Two qubits with antisymmetric exchange, and one mode with bond coupling

With Pauli matrices X, Y, Z and an untruncated oscillator a, in units of a's quantum,
H = 0.5(Z₁ + Z₂) − 0.5(X₁Z₂ − Z₁X₂) + a†a + 0.25(X₁Z₂ − Z₁X₂)(a + a†).
Bound the ground energy E from below, by sums of squares and by constraints on the ground state's moments.

Bounds are rounded outwards (lower ones down, upper ones up). Gaps and percentages come from the printed numbers.

H is real. A Ritz state with up to 8 quanta gives E ≤ −1.57758452, which is S ≈ 0.163 below the uncoupled level at −1.4142. Dropping the square A†A with A = 0.25(X₁Z₂ − Z₁X₂) + a leaves −0.125 + 0.5(Z₁ + Z₂) − 0.5(X₁Z₂ − Z₁X₂) + 0.125Y₁Y₂, so E ≥ −1.6082, a gap of 0.19 S.

Any other squares A†A may be dropped too, if what remains acts on the qubits alone. Letting A combine a, a† and qubit operators of the same symmetry gives −1.57815, closing 98% of that gap. Further terms in A, the best pair first, with the runners-up in brackets:
Y₁Y₂a and Y₁Y₂a†: −1.577600, 99.9% closed (in their place, the pair with X₁Z₂a would reach about −1.577686 and that with Z₁X₂a −1.577686).

Allowing every A that is linear in the oscillator is the same as minimizing ⟨H⟩ over moments of degree 2 with all ⟨A†A⟩ ≥ 0, and gives −1.57758463. An eigenstate also has ⟨[H, O]⟩ = 0.
A ground state has ⟨O†[H, O]⟩ ≥ 0 as well, since O cannot lower its energy. One case limits the fourth moment:
O = a²: ⟨0.5(X₁Z₂a†²a − Z₁X₂a†²a) + 2a†²a²⟩ ≤ 0.

In the table O runs over the products whose commutator fits the degree, and ⟨Oᵢ†[H, Oⱼ]⟩ is a positive matrix. A row keeps the bound from a subset of its constraints if that came out higher.
constraints | moments | lower bound | gap/S | time
degree 2: squares | 51 | −1.57758463 | 6.7e-7 | 20 ms
and [H, O] | 51 | −1.57758455 | 1.8e-7 | 20 ms
and O†[H, O] | 51 | −1.57758455* | 1.8e-7 | 50 ms
degree 4: squares alone | 125 | −1.57758463 | 6.7e-7 | 40 ms
and O†[H, O] for O = a² | 125 | −1.57758454 | 1.2e-7 | 50 ms
and [H, O] | 125 | −1.57758453* | 6.1e-8 | 60 ms
and O†[H, O] | 125 | −1.57758453* | 6.1e-8 | 0.2 s
*Proved, but the solver was too inaccurate to tell whether these constraints give more.
Squares of degree 4 alone gain nothing, as their quartic terms cannot cancel. The solver's residuals are bounded with the ground state's ‖aᵏψ‖ ≤ 0.5ᵏ, which follows from taking those powers for O. Maximizing ⟨H⟩ under the last row's constraints gives E ≤ −1.5775845 with no trial state.

With ⟨H⟩ held below the Ritz bound, the sixth row encloses these moments of the equal mixture of ground states:
moment | first row's optimum (uncertified) | proved
⟨Z₁⟩ | −0.600 | [−0.6005, −0.6004]
⟨Z₂⟩ | −0.600 | [−0.6005, −0.6004]
⟨X₁Z₂⟩ | 0.791 | [0.7905, 0.7906]
⟨Z₁X₂⟩ | −0.791 | [−0.7906, −0.7905]
⟨X₁Z₂a⟩ | −0.351 | [−0.3506, −0.3505]
⟨Z₁X₂a⟩ | 0.351 | [0.3505, 0.3506]
⟨a²⟩ | 0.175 | [0.1752, 0.1753]
⟨a†a⟩ | 0.164 | [0.1640, 0.1641]